Stretching zero-point energy of 1,1-dibromopropane

Consider the 6 bonds to hydrogen of 1,1-dibromopropane (SMILES CCC(Br)Br), with the dihedral H–C–C–C near 55°, leaving out all other motion: 1 is C–H (1.095 Å, a = 1.97 Å⁻¹); 2 is C–H (1.103 Å, a = 1.95 Å⁻¹); 3 is C–H (1.102 Å, a = 1.94 Å⁻¹); 4 is C–H (1.101 Å, a = 1.94 Å⁻¹); 5 is C–H (1.100 Å, a = 1.93 Å⁻¹); 6 is C–H (1.102 Å, a = 1.94 Å⁻¹). With Δrᵢ a bond's extension and aᵢ its Morse parameter, let xᵢ = aᵢΔrᵢ ∈ ℝ, pᵢ = −i∂/∂xᵢ and yᵢ = 1 − exp(−xᵢ). Wilson's kinetic matrix and B3LYP/def2-SVP force constants, rounded and without couplings under 0.4%, give symmetric matrices g and f. In cm⁻¹, H = p·gp + y·fy, with

p·gp = 70.4p₁² + 68.9p₂² + 68.2(p₃² + p₄² + p₆²) + 67.5p₅² − 3p₂p₃ − 3.3p₄p₅ − 3.2(p₄p₆ + p₅p₆),
y·fy = 35400y₁² + 34300y₂² + 35100(y₃² + y₆²) + 35500y₄² + 36100y₅² + 420y₂y₃ + 300(y₄y₅ + y₅y₆) + 340y₄y₆.

Bound its lowest eigenvalue E. All claims are about this model, not about experiment.

Bounds, including any figure marked "at least", are rounded outwards (lower ones down, upper ones up); within lower bounds, ε and d·η/2 are rounded up, and the bonds' energies down. The percentages below come from the printed numbers.

Uncoupled, each bond would be a Morse oscillator with energy √(gᵢᵢfᵢᵢ) − gᵢᵢ/4, in all 1561.0577 + 1520.0681 + 1530.1475 + 1538.9384 + 1544.1343 + 1530.1475 = 9224.4935. Since |2gᵢⱼpᵢpⱼ| ≤ ε(gᵢᵢpᵢ² + gⱼⱼpⱼ²) for ε = |gᵢⱼ|/√(gᵢᵢgⱼⱼ), and likewise for f, paying for the cross terms leaves the shares (1, 0.978, 0.978, 0.951, 0.951, 0.952) of the gᵢᵢ and (1, 0.993, 0.993, 0.99, 0.99, 0.99) of the fᵢᵢ. So E ≥ 1561.05 + 1498.11 + 1508.04 + 1493.56 + 1498.6 + 1485.8 = 9045.16, and with one quantum in bond 6 the next level is at least 11919.39.

Completing a square with any vector field F(x) gives p·gp ≥ div F − F·g⁻¹F. Take F = N(y − η) for a matrix N with diagonal d, so that div F = Σdᵢ(1 − yᵢ), and put η = f⁻¹d/2. What remains is a quadratic form, and

E ≥ tr N − d·η/2 whenever f − Nᵀg⁻¹N ⪰ 0.

For N = diag(1578.6, 1524.9, 1534.8, 1525.2, 1529.6, 1517) that matrix has the pivots 2.59, 535, 3.39, 1350, 1030, 4.95, and E ≥ 9210.1 − 99.67. The choice N = √(gf) makes the matrix vanish. Its trace is half the sum of the harmonic frequencies 3046.7, 3057.8, 3110.5, 3130.8, 3149.1, 3157.3, which before their rounding is at least 9326.1061. It has d = (1578.66, 1537.14, 1547.05, 1555.67, 1560.70, 1546.89) and η = (0.0223, 0.0223, 0.0219, 0.0217, 0.0214, 0.0218), whose unrounded values give d·η/2 ≤ 102.1715.

From above, take the product of exp(−bᵢ(1 − mᵢ)xᵢ + bᵢyᵢ), with b = (22.42, 22.31, 22.69, 22.82, 23.13, 22.69) and means ⟨y⟩ = m = (0.0223, 0.0223, 0.0219, 0.0217, 0.0214, 0.0218). Its energy is 4561.88 (kinetic) + 4561.20 (variances) + 102.07 (m·fm). Ritz's method multiplies it by polynomials in y. Each distance below is to the best opposite bound, 9223.943747 or 9223.943748, relative to the anharmonic correction 102.1715.

method | bound | distance | time
N diagonal | ≥ 9110.43 | 111% | 20 ms
N on bonds that meet (14 entries) | ≥ 9223.9346 | 0.0090% | 10 ms
N full (36 entries) | ≥ 9223.9346 | 0.0090% | 7 ms
degree 0 (1 function) | ≤ 9225.2 | 1.2% | 30 ms
degree 2 (28 functions) | ≤ 9223.962 | 0.018% | 40 ms
degree 4 (210 functions) | ≤ 9223.943776 | 2.8×10⁻⁵% | 50 ms
degree 6 (924 functions) | ≤ 9223.943748 | 9.8×10⁻⁷% | 80 ms

Temple's inequality, with the variance 0.001836 at degree 6 and the next level's bound 11919.39, gives E ≥ 9223.943747. That beats the full N. So 9223.943747 ≤ E ≤ 9223.943748 for 1,1-dibromopropane, and the uncoupled value is too high by at least 0.54.

Forcing some entries of N to zero, and maximizing its trace again, shows what the 5 kinds of pair with the largest |NᵢⱼNⱼᵢ| are worth; the loss is the fall in the lower bound. Couplings are relative to the geometric mean of the diagonal, and the correlation of the y's is the Ritz state's.

pairs | bonds | in g | in f | correlation | loss
(4,5) | C–H, C–H | −0.024 | 0.004 | −0.014 | 31
(5,6) | C–H, C–H | −0.024 | 0.004 | −0.014 | 30
(4,6) | C–H, C–H | −0.023 | 0.005 | −0.014 | 29
(2,3) | C–H, C–H | −0.022 | 0.006 | −0.014 | 24
(1,2) | C–H, C–H | 0 | 0 | 0.000 | <0.3

For other masses, recalculate the full N, and the Ritz value at degree 6 with b and m adapted to the new g. A deuteron on bond 1 makes g₁₁ = 37.97 and 8812.7541 ≤ E ≤ 8812.7633. A deuteron on bond 2 makes g₂₂ = 37.12 and 8822.7827 ≤ E ≤ 8822.7923. A deuteron on bond 3 makes g₃₃ = 36.75 and 8820.1754 ≤ E ≤ 8820.1850. A deuteron on bond 4 makes g₄₄ = 36.75 and 8817.649 ≤ E ≤ 8817.661. A deuteron on bond 5 makes g₅₅ = 36.37 and 8816.195 ≤ E ≤ 8816.206. A deuteron on bond 6 makes g₆₆ = 36.75 and 8819.996 ≤ E ≤ 8820.007. In this model deuterium therefore prefers bond 1 (C–H), by at least 3.4 cm⁻¹.

Gaps and ratios use the printed bounds unless stated. Intermediate decimals and uncertified values are each rounded from full precision. The final lower bound is from Temple's inequality.